Binary alloy on the bcc lattice, with V₁, V₂, V₃, V₄ and V₅

The infinite bcc lattice consists of the integer points (x, y, z) with all three coordinates even or all odd, with metric R² = x² + y² + z². Each site has an occupation n = 0 or 1, and H = Σ V nᵢnⱼ, counting each pair once, with couplings labelled by symmetry class. A solute atom has n = 1, and a host atom n = 0.

class | R² | example | pairs per site
1 | 3 | (0,0,0) to (1,1,1) | 4
2 | 4 | (0,0,0) to (2,0,0) | 3
3 | 8 | (0,0,0) to (2,2,0) | 6
4 | 11 | (0,0,0) to (3,1,1) | 12
5 | 12 | (0,0,0) to (2,2,2) | 4

Bound the least energy per site E₀ at each concentration θ from 0 to 1/2, for (V₁, V₂, V₃, V₄, V₅) = (5, 1, −3, 5, 3), (20, 5, −3, 6, 21), (5, 4, 1, 1, −1) and (8, −2, 5, 2, 1).

With spatial averages θ = ⟨n⟩ and P = ⟨nᵢnⱼ⟩, the energy per site is E = 4V₁P₁ + 3V₂P₂ + 6V₃P₃ + 12V₄P₄ + 4V₅P₅. An inequality that holds in every state of a small cluster can be averaged over all the cluster's symmetry images. That makes it a linear constraint on these moments in any configuration, periodic or not. Below, a, b, c, … are the values on a cluster's sites, in order, and brackets give the classes of their pairs. Coexisting domains of two structures attain the chord between their points (θ, E). Kanamori's method proves a chord to be E₀ by writing E minus the chord as a sum of nonnegative terms.

For (5, 1, −3, 5, 3), E = 20P₁ + 3P₂ − 18P₃ + 60P₄ + 12P₅. A search of periodic cells suggests these structures, with moments (θ, P₁, P₂, P₃, P₄, P₅):
I: the pure host; (0, 0, 0, 0, 0, 0); E = 0
II: solute atoms only where x + y + z ≡ 0 mod 4 (4-site cell, D0₃ order); (1/4, 0, 0, 1/4, 0, 0); E = −9/2
III: solute atoms only where x ≡ 0 mod 2 (2-site cell, B2 order); (1/2, 0, 1/2, 1/2, 0, 1/2); E = −3/2

On the right triangle a (−2,0,0), b (0,2,0), c (1,1,1) [bc in class 1; ab in 3; ac in 4], the integer N = a−b+c has ⟨N⟩ = θ and ⟨N²⟩ = 3θ − 2P₁ − 2P₃ + 2P₄, so N(N−1) ≥ 0 gives L₁ = θ − P₁ − P₃ + P₄ ≥ 0.
Chord I–II is exact, as E + 18θ = 18L₁ + 38P₁ + 3P₂ + 42P₄ + 12P₅ ≥ 0.
On the right triangle a (0,0,0), b (2,2,0), c (0,0,2) [ac in 2; ab in 3; bc in 5], (b+c−a)(b+c−a−1) ≥ 0 gives L₂ = θ − P₂ − P₃ + P₅ ≥ 0.
On a (−1,−1,−1), b (0,0,0), c (2,0,0), d (1,1,1) [ab, bd, cd in 1; bc in 2; ac in 4; ad in 5], N = a+b+c+d has ⟨N⟩ = 4θ and ⟨N²⟩ = 4θ + 6P₁ + 2P₂ + 2P₄ + 2P₅, so (N−1)(N−2) ≥ 0 gives L₃ = 1 − 4θ + 3P₁ + P₂ + P₄ + P₅ ≥ 0.
Chord II–III is exact, as E − (12θ − 15/2) = (27/2)L₁ + (9/2)L₂ + (15/2)L₃ + 11P₁ + 39P₄ ≥ 0.

The formation energies E − 77θ are −95/4 (II) and −40 (III). A linear program at fixed θ also bounds E₀, starting from the range that the one-site moment leaves each term alone (Fréchet's inequalities). The table gives its bound at the θ of II and III as larger clusters are admitted, and the worst gap there, relative to the 83/4 by which III beats a random arrangement with the same θ, which has E = 77/4.

θ | 1/4 | 1/2 | gap
each term alone (Fréchet) | −9/2 | −9 | 36%
plus L on ≤ 3 sites | −9/2 | −9 | 36%
plus L on ≤ 4 sites | −9/2 | −3/2 | 0

For (20, 5, −3, 6, 21), E = 80P₁ + 15P₂ − 18P₃ + 72P₄ + 84P₅. The candidates are:
I: θ = 0, E = 0
II: θ = 1/4, E = −9/2
IV: solute atoms only where x + y + z ≡ 0, 1 mod 4 (4-site cell, B32 order); (1/2, 1/4, 0, 1/2, 1/4, 0); E = 29

Chord I–II is exact, as E + 18θ = 18L₁ + 98P₁ + 15P₂ + 54P₄ + 84P₅ ≥ 0.
On the tetrahedron a (1,1,−1), b (0,2,0), c (−1,−1,1), d (2,0,2) [ab in 1; ad, bc, cd in 4; ac, bd in 5], N = a+b+c+d has ⟨N⟩ = 4θ and ⟨N²⟩ = 4θ + 2P₁ + 6P₄ + 4P₅, so (N−1)(N−2) ≥ 0 gives L₄ = 1 − 4θ + P₁ + 3P₄ + 2P₅ ≥ 0.
Chord II–IV is exact, as E − (134θ − 38) = 8L₁ + 10L₂ + 25L₃ + 13L₄ + 23P₅ ≥ 0.
The formation energies E − 233θ are −251/4 (II) and −175/2 (IV). At θ = 1/2 the linear program's bound, with Fréchet's inequalities always kept, drops from 29 to 26 without L₂, 15 without L₃ and 77/4 without L₄. No other single L matters there.

For (5, 4, 1, 1, −1), E = 20P₁ + 12P₂ + 6P₃ + 12P₄ − 4P₅. The candidates are:
I: θ = 0, E = 0
V: solute atoms only at (0,0,0), with periods (2,2,2), (2,−2,2), (−2,2,2) (8-site cell, space group Im-3m); (1/8, 0, 0, 0, 0, 1/8); E = −1/2
VI: solute atoms only at (0,0,0), with periods (0,2,0), (2,0,2), (2,0,−2) (4-site cell, space group P4/mmm); (1/4, 0, 1/12, 1/12, 0, 1/4); E = 1/2
VII: solute atoms only at (0,0,0), (2,0,0), (0,2,0), with periods (2,2,2), (2,−2,2), (−2,2,2) (8-site cell, space group Im-3m); (3/8, 0, 1/4, 1/4, 0, 3/8); E = 3
III: θ = 1/2, E = 7

On (0,0,0), (2,2,2) [in class 5], L₅ = ⟨a(1−b)⟩ = θ − P₅ ≥ 0.
Chord I–V is exact, as E + 4θ = 4L₅ + 20P₁ + 12P₂ + 6P₃ + 12P₄ ≥ 0.
On the sites of L₂, (a−b+c)(a−b+c−1) ≥ 0 gives L₆ = θ + P₂ − P₃ − P₅ ≥ 0.
On a (1,1,−1), b (0,0,0), c (2,0,0), d (0,2,0), e (1,−1,1), f (−1,1,1), g (1,1,1), k (0,0,2), add these lines, whose means follow the arrows:
  −(a + b + c + d + e + f + g + k) → −8θ
  ab + ac + ad + be + bf + bg + ce + cg + df + dg + ek + fk + gk → 13P₁
  ag + bc + bd + bk + eg + fg → 6P₂
  ae + af + cd + ck + dk + ef → 6P₃
  ak + cf + de → 3P₄
Over 2⁸ states the least sum is −1, so L₇ = 1 − 8θ + 13P₁ + 6P₂ + 6P₃ + 3P₄ ≥ 0.
Chord V–VI is exact, as E − (8θ − 3/2) = L₅ + 3L₆ + (3/2)L₇ + (1/2)P₁ + (15/2)P₄ ≥ 0.
On the sites of L₇, add:
  −2(a + b + c + d + e + f + g + k) → −16θ
  ab + ac + ad + be + bf + bg + ce + cg + df + dg + ek + fk + gk → 13P₁
  ag + bc + bd + bk + eg + fg → 6P₂
  ae + af + cd + ck + dk + ef → 6P₃
  ak + cf + de → 3P₄
Over 2⁸ states the least sum is −3, so L₈ = 3 − 16θ + 13P₁ + 6P₂ + 6P₃ + 3P₄ ≥ 0.
Chord VI–VII is exact, as E − (20θ − 9/2) = L₅ + 3L₆ + (3/2)L₈ + (1/2)P₁ + (15/2)P₄ ≥ 0.
On the tetrahedron a (0,0,0), b (2,2,0), c (3,1,1), d (0,0,2) [bc in 1; ad in 2; ab in 3; ac, cd in 4; bd in 5], N = a−b+c+d has ⟨N⟩ = 2θ and ⟨N²⟩ = 4θ − 2P₁ + 2P₂ − 2P₃ + 4P₄ − 2P₅, so N(N−1) ≥ 0 gives L₉ = θ − P₁ + P₂ − P₃ + 2P₄ − P₅ ≥ 0.
On the tetrahedron a (0,0,0), b (2,0,0), c (1,−1,1), d (1,1,1) [ac, ad, bc, bd in 1; ab, cd in 2], N = a+b+c+d has ⟨N⟩ = 4θ and ⟨N²⟩ = 4θ + 8P₁ + 4P₂, so (N−1)(N−2) ≥ 0 gives L₁₀ = 1 − 4θ + 4P₁ + 2P₂ ≥ 0.
On a (2,0,0), b (0,2,0), c (3,1,1), d (1,3,1), e (0,0,2), f (1,1,3) [ac, bd, ef in 1; ab, ae, be, cd, cf, df in 3; ad, af, bc, bf, ce, de in 4], N = a+b+c+d+e+f has ⟨N⟩ = 6θ and ⟨N²⟩ = 6θ + 6P₁ + 12P₃ + 12P₄, so (N−2)(N−3) ≥ 0 gives L₁₁ = 1 − 4θ + P₁ + 2P₃ + 2P₄ ≥ 0.
Chord VII–III is exact, as E − (32θ − 9) = 3L₆ + L₉ + 4L₁₀ + 5L₁₁ ≥ 0.
The formation energies E − 46θ are −25/4 (V), −11 (VI), −57/4 (VII) and −16 (III). At θ = 1/2 the linear program's bound drops from 7 to 59/9 without L₆, 139/20 without L₉, 19/3 without L₁₀ and 97/17 without L₁₁. No other single L matters there.

For (8, −2, 5, 2, 1), E = 32P₁ − 6P₂ + 30P₃ + 24P₄ + 4P₅. The candidates are:
I: θ = 0, E = 0
VIII: solute atoms only at (0,0,0), with periods (2,0,0), (0,4,0), (0,0,4) (8-site cell, space group P4/mmm); (1/8, 0, 1/24, 0, 0, 0); E = −1/4
IX: solute atoms only where z ≡ 0 mod 4 (4-site cell, space group P4/mmm); (1/4, 0, 1/6, 1/12, 0, 0); E = 3/2
X: solute atoms only where z ≡ 0 mod 3 (3-site cell, C11b order); (1/3, 0, 2/9, 1/9, 1/9, 0); E = 14/3
XI: solute atoms only at (0,0,0), (0,2,0), (0,2,2), with periods (2,0,0), (0,4,0), (0,0,4) (8-site cell, space group P4/mmm); (3/8, 0, 7/24, 1/4, 0, 1/4); E = 27/4
III: θ = 1/2, E = 14

On the tetrahedron a (0,0,0), b (2,0,0), c (0,2,0), d (0,0,2) [ab, ac, ad in 2; bc, bd, cd in 3], N = b+c+d−a has ⟨N⟩ = 2θ and ⟨N²⟩ = 4θ − 6P₂ + 6P₃, so N(N−1) ≥ 0 gives L₁₂ = θ − 3P₂ + 3P₃ ≥ 0.
Chord I–VIII is exact, as E + 2θ = 2L₁₂ + 32P₁ + 24P₃ + 24P₄ + 4P₅ ≥ 0.
On a (1,1,−1), b (2,0,0), c (0,2,0), d (1,−1,1), e (−1,1,1), f (0,0,2), g (2,2,2), add:
  −(a + b + c + d + e + f + g) → −7θ
  ab + ac + bd + ce + df + ef → 6P₁
  ad + ae + bc + bf + bg + cf + cg + de + fg → 9P₃
  af + ag + be + cd + dg + eg → 6P₄
Over 2⁷ states the least sum is −1, so L₁₃ = 1 − 7θ + 6P₁ + 9P₃ + 6P₄ ≥ 0.
Chord VIII–IX is not proved: E − (14θ − 16/7) = 2L₁₂ + (16/7)L₁₃ + (128/7)P₁ + (24/7)P₃ + (72/7)P₄ + 4P₅ ≥ 0 falls 2/7 short, at moments (1/7, 0, 1/21, 0, 0, 0) for which no structure was found.
On a (−1,−1,−1), b (0,0,0), c (2,0,0), d (0,2,0), e (1,1,1), f (0,0,2) [ab, be, ce, de, ef in 1; bc, bd, bf in 2; cd, cf, df in 3; ac, ad, af in 4; ae in 5], N = a−b+c+d+e+f has ⟨N⟩ = 4θ and ⟨N²⟩ = 6θ + 2P₁ − 6P₂ + 6P₃ + 6P₄ + 2P₅, so (N−1)(N−2) ≥ 0 gives L₁₄ = 1 − 3θ + P₁ − 3P₂ + 3P₃ + 3P₄ + P₅ ≥ 0.
On the sites of L₁₃, add:
  −2(a + b + c + d + e + f + g) → −14θ
  ab + ac + bd + ce + df + ef → 6P₁
  ad + ae + bc + bf + bg + cf + cg + de + fg → 9P₃
  af + ag + be + cd + dg + eg → 6P₄
Over 2⁷ states the least sum is −3, so L₁₅ = 3 − 14θ + 6P₁ + 9P₃ + 6P₄ ≥ 0.
On a (−1,−1,−1), b (1,1,−1), c (2,0,0), d (0,2,0), e (1,−1,1), f (−1,1,1), g (0,0,2), k (2,2,2), add:
  −6(a + k) − 8(b + c + d + e + f + g) → −60θ
  4(bc + bd + ce + df + eg + fg) → 24P₁
  4(be + bf + cd + cg + dg + ef) + 3(ab + ae + af + ck + dk + gk) → 42P₃
  5(ac + ad + ag + bk + ek + fk) + 4(bg + cf + de) → 42P₄
Over 2⁸ states the least sum is −12, so L₁₆ = 2 − 10θ + 4P₁ + 7P₃ + 7P₄ ≥ 0.
On a (0,0,−2), b (−1,−1,−1), c (1,1,−1), d (0,−2,0), e (−2,0,0), f (2,0,0), g (0,2,0), k (1,−1,1), l (−1,1,1), m (0,0,2), add:
  −6(a + d + e + f + g + m) − 8(b + c + k + l) → −68θ
  5(ab + ac + bd + be + cf + cg + dk + el + fk + gl + km + lm) → 60P₁
  4(bc + bk + bl + ck + cl + kl) + 3(ad + ae + af + ag + de + df + dm + eg + em + fg + fm + gm) → 60P₃
  3(ak + al + bf + bg + bm + cd + ce + cm + dl + ek + fl + gk) → 36P₄
Over 2¹⁰ states the least sum is −12, so L₁₇ = 3 − 17θ + 15P₁ + 15P₃ + 9P₄ ≥ 0.
Chord IX–X is not proved: E − (38θ − 378/47) = L₄ + 2L₁₄ + (5/47)L₁₅ + (9/47)L₁₆ + (68/47)L₁₇ + (277/47)P₁ ≥ 0 falls 2/47 short, at moments (15/47, 0, 31/141, 7/47, 1/47, 5/47) for which no structure was found.
On the octahedron a (1,1,−1), b (2,0,0), c (0,2,0), d (1,−1,1), e (−1,1,1), f (0,0,2) [ab, ac, bd, ce, df, ef in 1; ad, ae, bc, bf, cf, de in 3; af, be, cd in 4], N = a+b+c+d+e+f has ⟨N⟩ = 6θ and ⟨N²⟩ = 6θ + 12P₁ + 12P₃ + 6P₄, so (N−2)(N−3) ≥ 0 gives L₁₈ = 1 − 4θ + 2P₁ + 2P₃ + P₄ ≥ 0.
Chord X–XI is exact, as E − (50θ − 12) = L₄ + 2L₁₄ + 2L₁₅ + 3L₁₈ + 11P₁ ≥ 0.
Chord XI–III is exact, as E − (58θ − 15) = L₄ + 3L₁₁ + 2L₁₄ + 9L₁₈ + 8P₁ ≥ 0.
The formation energies E − 84θ are −43/4 (VIII), −39/2 (IX), −70/3 (X), −99/4 (XI) and −28 (III). At θ = 1/2 the linear program's bound drops from 14 to 13 without L₁₈. No other single L matters there.

The searches whose results were kept took 0.7 s, with candidate clusters and inequalities already listed.